Choosing N-representability conditions beyond P, Q and G: one C–H σ bond and one C–N π bond of the singlet [CH]NCl

The singlet CH₂ClN (SMILES [CH]NCl). Bond lengths in Å: C–N 1.20; C–H4 1.07. We keep 4 electrons in 7 localized RHF/6-31G* orbitals, and freeze the other 28. Filled in the mean field: 1 = σ(C–H4), 2 = π(C–N). Empty: 3 = π*(C–N), 4 = σ*(C–H4), 5 = outer p(N), 6 = outer σ(C–H4), 7 = outer π(C–N). Outer orbitals lie beyond the valence shells.

H = Σ h_pq E_pq + ½ Σ (pq|rs)(E_pq E_rs − δ_qr E_ps), where E_pq = a_p†a_q + b_p†b_q, and a and b annihilate up and down electrons. Our bounds are for this finite model, defined by these rounded integrals, with h_pq = h_qp, (pq|rs) = (qp|rs) = (rs|pq) and all others zero. Repulsion integrals under 15 were replaced by their mean field. All energies are in millihartree.
h11 = −2139, h22 = −1840, h33 = −1536, h44 = −1184, h55 = −589, h66 = −718, h77 = −396, h14 = −133, h16 = 159, h23 = −63, h25 = 213, h27 = 79, h35 = 66, h37 = 17, h46 = 68, h57 = −127
(11|11) = 689, (11|22) = 349, (11|33) = 464, (11|44) = 643, (11|55) = 292, (11|66) = 532, (11|77) = 421, (22|22) = 577, (22|33) = 486, (22|44) = 332, (22|55) = 495, (22|66) = 317, (22|77) = 457, (33|33) = 551, (33|44) = 447, (33|55) = 404, (33|66) = 387, (33|77) = 484, (44|44) = 653, (44|55) = 277, (44|66) = 506, (44|77) = 403, (55|55) = 467, (55|66) = 272, (55|77) = 374, (66|66) = 452, (66|77) = 366, (77|77) = 477
(13|13) = 34, (14|14) = 154, (16|16) = 96, (17|17) = 23, (23|23) = 124, (25|25) = 87, (27|27) = 53, (34|34) = 26, (35|35) = 55, (36|36) = 15, (37|37) = 59, (46|46) = 47, (67|67) = 15
(11|16) = −159, (11|23) = 83, (11|25) = −50, (11|27) = −23, (11|35) = −37, (11|37) = 16, (11|46) = 26, (22|14) = 67, (22|23) = −88, (22|25) = −113, (22|27) = −33, (22|35) = 72, (22|37) = −84, (22|46) = 19, (33|14) = 104, (33|16) = −45, (33|23) = 34, (33|25) = −92, (33|27) = −43, (33|37) = −56, (44|14) = −19, (44|16) = −137, (44|23) = 84, (44|25) = −47, (44|27) = −29, (44|35) = −38, (44|46) = 34, (55|14) = 47, (55|23) = −94, (55|25) = −82, (55|35) = 65, (55|37) = −64, (66|16) = −96, (66|23) = 54, (66|25) = −35, (66|27) = −16, (66|35) = −17, (66|46) = 25, (77|14) = 74, (77|16) = −29, (77|23) = 26, (77|25) = −72, (77|27) = −57, (77|37) = −52, (77|46) = 19
(12|13) = 15, (13|17) = 23, (13|34) = 26, (14|23) = 28, (14|25) = −19, (14|27) = −23, (14|35) = −15, (14|37) = −22, (14|46) = −44, (16|23) = −18, (16|35) = 15, (16|46) = −17, (23|25) = 43, (23|27) = −33, (23|35) = −67, (23|37) = 24, (23|57) = 15, (25|35) = −47, (25|37) = 27, (27|37) = 21, (27|57) = −16, (35|37) = −17

How cheaply can we bound the energy E of the lowest singlet to within 0.2? The variational 2-RDM (two-electron reduced density matrix) lower bound, or bootstrap, is a semidefinite program. Its unknowns are the one- and two-body moments (expectation values), and it minimizes ⟨H⟩ under conditions that the true state meets. The moments that it finds, the minimizer, need not be those of any state. They can be taken real, and averaged over spin rotations and the changes of orbitals' signs that leave H unchanged. We start with the sum rules ⟨N⟩ = 4, ⟨E_pq N⟩ = 4⟨E_pq⟩ and ⟨S²⟩ = 0, and with ⟨O†O⟩ ≥ 0 for every O that removes two electrons (the P condition), adds two (Q) or moves one (G). At each step we try further conditions, going on to larger ones, up to a limit, if none gains much. We shortlist them by their results, and from that list keep the cheapest that meets the target, or else the cheapest that gains at least half as much as the best.

For orbital 1, say, α1 = a1†a1, β1 = b1†b1, α1′ = 1 − α1, n1 = E11, m1 = 2 − n1, S1 is its spin, and z1 and d1 project on zero and double occupation. A configuration lists the number of electrons in each orbital. The upper bound comes from a truncated configuration-interaction (CI) trial state, here multireference CISD (up to two electrons moved from 2200000 or 2020000), at −5340.302. Its main configurations, with their weights rounded down, are 2200000 96.8%, 2020000 1.5%, 0202000 0.65%, 2110000 0.15%, 0200020 0.13%, 2010100 0.13%. We build several such states with the help of full CI, which is affordable here, and pick one with a small error. Full CI also guides the search, by showing how much is left to gain. Numbers are computed in floating point unless they are called proved. Proved bounds are rounded outwards. Unproved energies and gains can be off by 1 in their last digit, as we round them so that they add up. Working uses the printed numbers, an expectation value given without working uses the unrounded moments, and a 0 may be a small number rounded.

Step 1. P, Q and G give −5341.416, which leaves a gap of 1.114. We show a few of the moments, rounded, in units of 10⁻⁵. We mostly pick ones that differ a lot from the trial state's, or that a test below depends on.
moment | meaning | trial state | minimizer
d6 | outer σ(C–H4) doubly occupied | 136 | 155
z1 | σ(C–H4) empty | 894 | 955
m1m2 | holes in σ(C–H4) times holes in π(C–N) | 277 | 1234
m1n3 | holes in σ(C–H4) times electrons in π*(C–N) | 491 | 1095
E32 | an electron from π(C–N) to π*(C–N) | 4775 | 5019
E31² | a pair from σ(C–H4) to π*(C–N) | −4694 | −6034
E31E43 | electrons from σ(C–H4) to π*(C–N) and from π*(C–N) to σ*(C–H4) | 186 | −49
Against the trial state, the minimizer changes the terms of H that move no electrons by +2.31. Among the others, it saves most on moving a pair from σ(C–H4) to π*(C–N) (−0.46), then an electron from π(C–N) to π*(C–N) (−0.40), then a pair from π(C–N) to π*(C–N) (−0.39).
With K = n3 + n4 + n5 + n6 + n7 electrons excited, ⟨K(K − 1)⟩/⟨K⟩ would be 1 for double excitations alone. It is 1.00 in the trial state and 1.28 in the minimizer, whose excitations come in larger bunches.

To find the numbered tests, we scan thousands of simple inequalities at the minimizer, and pick a few that it breaks, favouring short ones with a large estimated gain.

(1) X = β1′ + α4 + α6 − α1′ − β6 takes integer values, so X(X − 1) ≥ 0.
⟨½X(X − 1)⟩ = ⟨α1′ + β6 − α1′β1′ − α1′α4 + β1′α4 − α1′α6 + β1′α6 + α1′β6 − β1′β6 + α4α6 − α4β6 − α6β6⟩ = 1045 + 188 − 955 − 800 + 731 − 188 + 158 + 158 − 188 + 1 − 5 − 155 = −10, which is impossible. The trial state gives 0.2.

Erdahl's T2 condition is ⟨O†O + OO†⟩ ≥ 0 for any sum O of products of a creator followed by two annihilators. The three-body terms cancel.
(2) This tests the amplitude for moving an electron from σ(C–H4) to σ*(C–H4) with the T2 operators u = b1†a1a4, v = b6†a4a6 and w = b3†a1a3, writing (u,v) for ⟨u†v + vu†⟩.
(u,u) = ⟨α1β1′α4 + α1′β1α4′⟩ = ⟨α1′ − α1′β1′ − α1′α4 + β1′α4⟩ = 1045 − 955 − 800 + 731 = 21
(v,v) = ⟨α4α6β6′ + α4′α6′β6⟩ = ⟨β6 + α4α6 − α4β6 − α6β6⟩ = 188 + 1 − 5 − 155 = 29
(w,w) = ⟨α1α3β3′ + α1′α3′β3⟩ = ⟨α3 − α1′α3 + α1′β3 − α3β3⟩ = 1987 − 258 + 289 − 1764 = 254
(u,v) = ⟨a1†b6†b1a6⟩ = 30
(u,w) = ⟨−a4†b3†b1a3⟩ = 81
(v,w) = 0
For O = 4u − 3v − w, (O,O) = 16(21) + 9(29) + 254 − 24(30) − 8(81) + 6(0) = −517, which is impossible. The trial state gives 240. Mixing in 517/757 ≈ 68% of the trial state would repair it, so alone it can close at most that much of the gap.

T1 is like T2, but for products of three annihilators. T2′ extends T2 by letting each of its two squares add its own single annihilators, on any of the same orbitals, to O. Braces limit O to some orbitals. Three sets in braces give the orbitals for each of O's three factors. Doublet or quartet limits O to that spin. We can ask that a few orbitals have a positive reduced density matrix, with only the electron numbers and spins that the other orbitals can complete. Its higher moments are new unknowns, shared with any other condition on those orbitals.
A condition's cost is its number of Lagrange multipliers: one for an equation or inequality, and r(r + 1)/2 for each spin block with r rows, which makes 3724 for P, Q and G. Its least eigenvalue is that of its matrix at the current minimizer, in the moments' units, with a row for each distinct product of operators. Its gain is the rise in the bound when we add it and solve again. A density matrix has a row for each allowed state. Higher moments are chosen to make the least eigenvalue as large as possible, even where kept conditions share them.
To search for good orbitals for a type of condition, we estimate the gains of many choices, solve with up to three of the most promising, and list the best. Other candidates may just take the orbitals of a numbered test. In all we solve with 14 conditions, and list 8.
condition | cost | least eigenvalue | gain
(1) alone | 1 | – | 0.010
(2) alone | 1 | – | 0.048
(2) with any coefficients | 6 | −21 | 0.058
quartet T2 on {1,4,6} | 45 | −8.5 | 0.029
density matrix of {1,4,6} | 91 | −1.1 | 0.030
T2′ on {1,4}†{1}{2,3} | 146 | −67 | 0.009
T1 on {1,3,4,6} | 220 | −27 | 0.039
density matrix of {1,2,3,4} | 507 | −9.8 | 0.261
We keep the density matrix of {1,2,3,4}, and the gap falls to 0.853.

Step 2. The unit is now 10⁻⁴.
moment | meaning | trial state | minimizer
d6 | outer σ(C–H4) doubly occupied | 14 | 15
m1m2 | holes in σ(C–H4) times holes in π(C–N) | 28 | 85
m2n6 | holes in π(C–N) times electrons in outer σ(C–H4) | 6 | 41
S2·S6 | spin correlation of π(C–N) and outer σ(C–H4) | 0 | −2
E41² | a pair from σ(C–H4) to σ*(C–H4) | −1615 | −1638
⟨K(K − 1)⟩/⟨K⟩ is 1.16, against 1.00 in the trial state.

(3) This tests the amplitude for moving two electrons from σ(C–H4) and π*(C–N) to π(C–N) and outer σ(C–H4) with the T2 operators u = b6†a2a6, v = b6†a3a6 and w = b6†a1a3.
(u,u) = ⟨α2α6β6′ + α2′α6′β6⟩ = ⟨α6 − α2′α6 + α2′β6 − α6β6⟩ = 19 − 11 + 9 − 15 = 2
(v,v) = ⟨α3α6β6′ + α3′α6′β6⟩ = ⟨β6 + α3α6 − α3β6 − α6β6⟩ = 19 + 8 − 7 − 15 = 5
(w,w) = ⟨α1α3β6′ + α1′α3′β6⟩ = ⟨α3 − α1′α3 + α1′β6 − α3β6⟩ = 198 − 19 + 15 − 7 = 187
(u,v) = ⟨a3†a2α6 − a3†a2β6⟩ = 0 − (−1) = 1
(u,w) = ⟨a2†a6†a3a1⟩ = 19
(v,w) = ⟨−a6†a1α3 + a6†a1β6⟩ = −12 + (−1) = −13
For O = 8u − 4v − w, (O,O) = 64(2) + 16(5) + 187 − 64(1) − 16(19) + 8(−13) = −77, which is impossible. The trial state gives 73.

We solve with 13 conditions, and list 6.
condition | cost | least eigenvalue | gain
(3) with any coefficients | 6 | −1.1 | 0.006
(2) with any coefficients | 6 | 0.08 | 0.000
quartet T2 on {1,4,6} | 45 | −0.34 | 0.012
T1 on {2,3,5,7} | 220 | −1.7 | 0.031
density matrix of {2,3,5,7} | 507 | −0.15 | 0.209
T2′ on {6}†{1,4,6}{2,3,5} | 510 | −2.7 | 0.044
The last addition has cut the gain of (2) with any coefficients from 0.058 to 0.000. We keep the density matrix of {2,3,5,7}, and the gap falls to 0.644.

Step 3. The unit is now 10⁻⁵.
moment | meaning | trial state | minimizer
d6 | outer σ(C–H4) doubly occupied | 136 | 155
m1m2 | holes in σ(C–H4) times holes in π(C–N) | 277 | 762
m1n4 | holes in σ(C–H4) times electrons in σ*(C–H4) | 2834 | 2939
m2n6 | holes in π(C–N) times electrons in outer σ(C–H4) | 64 | 425
E41² | a pair from σ(C–H4) to σ*(C–H4) | −16151 | −16380

(4) This tests the amplitude for moving an electron from σ*(C–H4) to outer σ(C–H4) with the T2 operators u = b6†a1a6 and v = b4†a1a6.
(u,u) = ⟨α1α6β6′ + α1′α6′β6⟩ = ⟨α6 − α1′α6 + α1′β6 − α6β6⟩ = 183 − 183 + 153 − 155 = −2, which is already impossible
(v,v) = ⟨α1β4′α6 + α1′β4α6′⟩ = ⟨α6 + α1′β4 − α1′α6 − β4α6⟩ = 183 + 693 − 183 − 8 = 685
(u,v) = ⟨b6†b4α1′ − b6†b4α6⟩ = −86 − (−28) = −58
For O = 11u + v, (O,O) = 121(−2) + 685 + 22(−58) = −833, which is impossible. The trial state gives 5.3.

(5) X = β1′ + α6 − β4 − β6 takes integer values, so X(X − 1) ≥ 0.
⟨½X(X − 1)⟩ = ⟨β4 + β6 − β1′β4 + β1′α6 − β1′β6 − β4α6 + β4β6 − α6β6⟩ = −5, which is impossible. The trial state gives 0.3.

We solve with 23 conditions, and list 11.
condition | cost | least eigenvalue | gain
(5) alone | 1 | – | 0.003
T2′ on {4,6}†{1}{6} | 58 | −7.2 | 0.011
density matrix of {1,4,6} | 91 | −0.92 | 0.030
density matrix of {3,6,7} | 91 | −1.3 | 0.048
T1 on {1,2,3,4} | 220 | 75 | 0.000
quartet T2 on {1,2,4,6} | 300 | −22 | 0.028
density matrix of {1,2,4,6} | 507 | −8.9 | 0.139
T2′ on {6}†{1,4,6}{2,3,5} | 510 | −28 | 0.036
T2 on {1,4,6}†{1,6}{2,3,5} | 837 | −34 | 0.072
T1 on {1,3,4,6,7} | 875 | −15 | 0.047
quartet T2 on {2,3,5,6,7} | 1275 | −45 | 0.051
We keep the density matrix of {1,2,4,6}, and the gap falls to 0.505.

Step 4. The unit is now 10⁻⁴.
moment | meaning | trial state | minimizer
m2 | holes in π(C–N) | 420 | 431
n3 | electrons in π*(C–N) | 383 | 391
m1m2 | holes in σ(C–H4) times holes in π(C–N) | 28 | 41
E32² | a pair from π(C–N) to π*(C–N) | −2511 | −2535
E41² | a pair from σ(C–H4) to σ*(C–H4) | −1615 | −1637
Against the trial state, the minimizer changes the terms of H that move no electrons by +1.40. Among the others, it saves most on moving a pair from σ(C–H4) to σ*(C–H4) (−0.33), then a pair from π(C–N) to π*(C–N) (−0.30), then an electron from σ(C–H4) to outer σ(C–H4) (−0.16).

We solve with 17 conditions, and list 8.
condition | cost | least eigenvalue | gain
density matrix of {1,2,7} | 91 | 0 | 0.011
T1 on {1,3,4,6,7} | 875 | −0.79 | 0.020
quartet T2 on {1,2,3,4,7} | 1275 | −0.80 | 0.008
T1 on {1,2,3,4,6,7} | 2695 | −1.3 | 0.040
T2′ on {1,3,5,6,7}†{6,7}{1,2,3} | 3093 | −0.21 | 0.000
T2′ on {2,3,4,5,6,7}†{1,2,3}{1,2,3,7} | 6126 | −1.9 | 0.155
all of T1 | 6958 | −2.1 | 0.071
quartet T2 on {1,2,3,4,5,7}†{1,3,4,5,6,7}{2,3,4,5,6,7} | 8001 | −2.5 | 0.179
We keep T2′ on {2,3,4,5,6,7}†{1,2,3}{1,2,3,7}, and the gap falls to 0.350.

Step 5. The unit is now 10⁻⁵.
moment | meaning | trial state | minimizer
m2 | holes in π(C–N) | 4202 | 4280
m1m2 | holes in σ(C–H4) times holes in π(C–N) | 277 | 391
S1·S2 | spin correlation of σ(C–H4) and π(C–N) | −4 | −16
E41² | a pair from σ(C–H4) to σ*(C–H4) | −16151 | −16327
E61² | a pair from σ(C–H4) to outer σ(C–H4) | −7323 | −7466

We solve with 7 conditions, and list 4.
condition | cost | least eigenvalue | gain
quartet T2 on {1,2,3,4,5,7} | 4095 | −18 | 0.017
all of T1 | 6958 | −21 | 0.039
T2′ on {1,4,6,7}†{1,2,3}{2,3,4,6,7} | 7962 | −10 | 0.004
quartet T2 on {1,2,3,4,5,7}†{1,3,4,5,6,7}{2,3,4,5,6,7} | 8001 | −23 | 0.066
We keep all of T1, and the gap falls to 0.311.

Step 6.
moment | meaning | trial state | minimizer
m1 | holes in σ(C–H4) | 2000 | 2048
m2 | holes in π(C–N) | 4202 | 4269
m1m2 | holes in σ(C–H4) times holes in π(C–N) | 277 | 342
E41² | a pair from σ(C–H4) to σ*(C–H4) | −16151 | −16326
E61² | a pair from σ(C–H4) to outer σ(C–H4) | −7323 | −7472

We solve with 10 conditions, and list 6.
condition | cost | least eigenvalue | gain
density matrix of {1,3,6,7} | 507 | −0.10 | 0.002
quartet T2 on {1,2,3,4,6} | 1275 | −1.2 | 0.001
T2′ on {3,4,5,6,7}†{1,2}{1,2,3,4,6,7} | 7590 | −6.4 | 0.024
quartet T2 on {1,2,3,4,5,7}†{1,3,4,5,6,7}{2,3,4,5,6,7} | 8001 | −9.3 | 0.035
T2′ on {1,2,3,5,6} | 10455 | −3.4 | 0.004
T2′ on {2,3,4,5,6,7}†{1,2,3}{1,2,3,5,6,7} | 18204 | −10 | 0.058
We keep quartet T2 on {1,2,3,4,5,7}†{1,3,4,5,6,7}{2,3,4,5,6,7}, and the gap falls to 0.276.

Step 7.
moment | meaning | trial state | minimizer
m1 | holes in σ(C–H4) | 2000 | 2040
m2 | holes in π(C–N) | 4202 | 4265
m1m2 | holes in σ(C–H4) times holes in π(C–N) | 277 | 322
E41² | a pair from σ(C–H4) to σ*(C–H4) | −16151 | −16315
E61² | a pair from σ(C–H4) to outer σ(C–H4) | −7323 | −7454
Against the trial state, the minimizer changes the terms of H that move no electrons by +0.860. Among the others, it saves most on moving a pair from σ(C–H4) to σ*(C–H4) (−0.252), then a pair from σ(C–H4) to outer σ(C–H4) (−0.125), then a pair from π(C–N) to outer p(N) (−0.110).

We solve with 7 conditions, and list 4.
condition | cost | least eigenvalue | gain
density matrix of {1,2,3,6} | 507 | −0.27 | 0.014
quartet T2 on {1,2,3,4,5,6} | 4095 | −2.6 | 0.004
quartet T2 on {1,2,3,6,7}†{1,3,4,5,6,7}{2,3,4,5,6,7} | 5565 | −4.7 | 0.006
T2′ on {2,3,4,5,6,7}†{1,2,3}{1,2,3,5,6,7} | 18204 | −7.2 | 0.038
We keep T2′ on {2,3,4,5,6,7}†{1,2,3}{1,2,3,5,6,7}, and the gap falls to 0.238.

Step 8.
moment | meaning | trial state | minimizer
m1 | holes in σ(C–H4) | 2000 | 2034
m2 | holes in π(C–N) | 4202 | 4259
m1m2 | holes in σ(C–H4) times holes in π(C–N) | 277 | 320
E41² | a pair from σ(C–H4) to σ*(C–H4) | −16151 | −16310
E52² | a pair from π(C–N) to outer p(N) | −6490 | −6604

condition | cost | least eigenvalue | gain
density matrix of {1,2,3,6} | 507 | −0.02 | 0.002
quartet T2 | 10878 | −2.6 | 0.004
T2′ on {1,2,3,5,6,7}†{1,2,3,4,7}{1,3,4,5,6,7} | 46041 | −5.4 | 0.029
We keep T2′ on {1,2,3,5,6,7}†{1,2,3,4,7}{1,3,4,5,6,7}, and the gap falls to 0.209.

We stop here, as the conditions have grown too costly.

These eight additions cost 86851, and fall short of the target. Leaving out each addition in turn would lose 0.000, 0.004, 0.001, 0.000, 0.000, 0.001, 0.009 and 0.029. For comparison, P, Q and G would leave 0.639 with all of T1 at a cost of 6958, or 0.176 with all of T2′ at a cost of 74781.

For the conditions that we kept, the Lagrange multipliers write H as a constant plus terms with nonnegative expectation values (a sum-of-squares certificate, too long to print). Rounding them and the trial state, checking in exact arithmetic and rounding the result outwards proves −5340.511 ≤ E ≤ −5340.301.
Evaluating the certificate in the trial state shows where the remaining gap is, rounded so as to add up: 0.017 in P, 0.021 in G, 0.002 in the density matrix of {1,2,3,4}, 0.013 in the density matrix of {2,3,5,7}, 0.005 in the density matrix of {1,2,4,6}, 0.002 in all of T1, 0.003 in quartet T2 on {1,2,3,4,5,7}†{1,3,4,5,6,7}{2,3,4,5,6,7}, 0.068 in T2′ on {2,3,4,5,6,7}†{1,2,3}{1,2,3,5,6,7} and 0.078 in T2′ on {1,2,3,5,6,7}†{1,2,3,4,7}{1,3,4,5,6,7}. The other conditions have under 0.001 each. Full CI gives −5340.466, so 0.164 of the gap is the trial state's own error.